Contact forces on a line: energy bounds for ABC with masses 2 : 1 : 1

Particles on a continuous line, at zero total momentum, have H = Σpᵢ²/2mᵢ − Σgᵢⱼ δ(xᵢ − xⱼ), with ħ = 1, masses m_A = 2, m_B = 1 and m_C = 1, and couplings g_AC = 1, g_BC = −1 and g_AB = 1, 2 or 5. Bound the bottom E of the spectrum of ABC, and test its stability.

Bounds given as decimals are rounded outwards (lower ones down, upper ones up), and decimal values of ε down. Percentages come from the printed numbers.

Pairs. If the kinetic energy is shared out as Σaᵢⱼpᵢⱼ², with pᵢⱼ conjugate to xᵢ − xⱼ, each attractive pair contributes at least −g²/4a. With μ the reduced mass, the naive a = 1/(4μ) drops the pairs' overall motion, and Hall and Post's a = (mᵢ + mⱼ)/(2μΣm) does not. Their optimized version also mixes spectators' momenta into each pᵢⱼ (particles are numbered alphabetically). Percentages are gaps to the best upper bound, relative to its size.
For g_AB = 1, the attractive pairs AB and AC get a = (3/8, 3/8) and E ≥ −2/3 − 2/3 = −4/3 (206%), or a = (9/16, 9/16) and E ≥ −4/9 − 4/9 = −8/9 (104%). With p₁₂ = (p₁ − p₂)/2 + (21/64)p₃ and p₁₃ = (p₁ − p₃)/2 + (21/64)p₂, the shares can be a = (0.72817, 0.72817), rounded down, and E ≥ −0.6867 (57%).
For g_AB = 2, the attractive pairs AB and AC get a = (3/8, 3/8) and E ≥ −8/3 − 2/3 = −10/3 (145%), or a = (9/16, 9/16) and E ≥ −16/9 − 4/9 = −20/9 (63%). With p₁₂ = (p₁ − p₂)/2 + (4/17)p₃ and p₁₃ = (p₁ − p₃)/2 + (101/238)p₂, the shares can be a = (0.7459, 0.6969), rounded down, and E ≥ −1.700 (25%).
For g_AB = 5, the attractive pairs AB and AC get a = (3/8, 3/8) and E ≥ −50/3 − 2/3 = −52/3 (108%), or a = (9/16, 9/16) and E ≥ −100/9 − 4/9 = −104/9 (39%). With p₁₂ = (p₁ − p₂)/2 + (17/94)p₃ and p₁₃ = (p₁ − p₃)/2 + (913/1886)p₂, the shares can be a = (0.7498, 0.6731), rounded down, and E ≥ −8.707 (4.5%).

Orderings. Cut space into the orderings of the particles, and split each contact's g into shares y and y′ for the two orderings that meet there. In one ordering, give the particles numbers u that step up by y from left to right. Completing the squares |∂ᵢΨ + 2mᵢuᵢΨ|², with Σmu shifted to 0, absorbs those shares and leaves the energy ε = −2[Σmu² − (Σmu)²/Σm], so E ≥ min ε. One choice is y = g/2. Another is Barta's, 2mᵢuᵢ = −∂ᵢ ln ψ for ψ = exp(−Σκᵢⱼ|xᵢ − xⱼ|) with κ = μg, and then ε is ψ's local energy. Mirror images are counted together.
For g_AB = 1, κ = 2/3 (AB), 2/3 (AC) and −1/2 (BC).
ordering | ε for y = g/2 | 2mu from ψ | its ε
ABC | −3/8 | −4/3, 7/6, 1/6 | −41/36
ACB | −3/8 | −4/3, 7/6, 1/6 | −41/36
BAC | −1 | −1/6, 0, 1/6 | −1/36
Halving is limited by BAC, where u = (0, 1/2, 1) and E ≥ −2[3/2 − 2²/4] = −1 (129%). Barta's choice is limited by ABC, and gives E ≥ −41/36 (161%).
For g_AB = 2, κ = 4/3 (AB), 2/3 (AC) and −1/2 (BC).
ordering | ε for y = g/2 | 2mu from ψ | its ε
ABC | −11/8 | −2, 11/6, 1/6 | −97/36
ACB | −3/8 | −2, 7/6, 5/6 | −73/36
BAC | −19/8 | −5/6, 2/3, 1/6 | −17/36
Halving is limited by BAC, where u = (0, 1, 3/2) and E ≥ −2[17/4 − (7/2)²/4] = −19/8 (74%). Barta's choice is limited by ABC, and gives E ≥ −97/36 (98%).
For g_AB = 5, κ = 10/3 (AB), 2/3 (AC) and −1/2 (BC).
ordering | ε for y = g/2 | 2mu from ψ | its ε
ABC | −83/8 | −4, 23/6, 1/6 | −409/36
ACB | −3/8 | −4, 7/6, 17/6 | −313/36
BAC | −11 | −17/6, 8/3, 1/6 | −209/36
Halving is limited by BAC, where u = (0, 5/2, 3) and E ≥ −2[43/2 − 8²/4] = −11 (32%). Barta's choice is limited by ABC, and gives E ≥ −409/36 (36%).

Best shares. Maximizing min ε, with y + y′ ≥ g at each contact, is a convex problem, whose solution is rounded here. The last column compares its multipliers with the orderings' probabilities in the best one-term trial state, each rounded so that they add up to 1. For g_AB = 1:
ordering | y | ε | probability
ABC | 0.63, −0.42 | −0.5292 | 0.317 / 0.209
ACB | 0.63, −0.42 | −0.5292 | 0.317 / 0.209
BAC | 0.37, 0.37 | −0.5476 | 0.366 / 0.582
So E ≥ −0.5476, and with six decimals in y, E ≥ −0.5359 (23%, 0.05 s).
For g_AB = 2:
ordering | y | ε | probability
ABC | 1.03, −0.6 | −1.426 | 0.433 / 0.441
ACB | 0.99, −0.4 | −1.409 | 0.135 / 0.051
BAC | 0.97, 0.01 | −1.422 | 0.432 / 0.508
So E ≥ −1.426, and with six decimals in y, E ≥ −1.422 (4.3%, 0.01 s).
For g_AB = 5:
ordering | y | ε | probability
ABC | 2.501, −1.586 | −8.350 | 0.487 / 0.500
ACB | 1.708, 0.586 | −8.352 | 0.023 / <0.001
BAC | 2.499, −0.708 | −8.351 | 0.490 / 0.500
So E ≥ −8.352, and with six decimals in y, E ≥ −8.351 (0.21%, 0.02 s).

Upper bounds. The state exp(−Σ c × gap between neighbours) is continuous if each rate c depends only on the two groups that the gap separates, and an ordering then has weight Π1/c, as does its mirror image.
For g_AB = 1, ψ has c = 4/3 (A|BC), 1/6 (B|AC) and 1/6 (C|AB), and the weighted mean of its ε gives E ≤ −1/4. Rates (1.2, 0.43, 0.43) give −0.4020, and a sum of six such terms gives −0.4361 (0.7 s).
For g_AB = 2, ψ has c = 2 (A|BC), 5/6 (B|AC) and 1/6 (C|AB), and the weighted mean of its ε gives E ≤ −1.175. Rates (1.5, 1.3, 0.15) give −1.333, and a sum of six such terms gives −1.363 (0.4 s).
For g_AB = 5, ψ has c = 4 (A|BC), 17/6 (B|AC) and 1/6 (C|AB), and the weighted mean of its ε gives E ≤ −8.123. Rates (3.3, 3.3, 0.0031) give −8.332, and a sum of six such terms gives −8.333 (0.04 s).

Result. The same method bounds the fragments, whose energies are the break-up thresholds. For g_AB = 1, −0.5359 ≤ E ≤ −0.4361. The thresholds obey E(AB) ≥ −1/3, E(AC) ≥ −1/3 and E(BC) ≥ 0, so ABC is stable by at least 0.10. For g_AB = 2, −1.422 ≤ E ≤ −1.363. The thresholds obey E(AB) ≥ −4/3, E(AC) ≥ −1/3 and E(BC) ≥ 0, so ABC is stable by at least 0.029. For g_AB = 5, −8.351 ≤ E ≤ −25/3, the latter from a free dimer. The thresholds obey E(AB) ≥ −25/3, E(AC) ≥ −1/3 and E(BC) ≥ 0, so stability is not proved.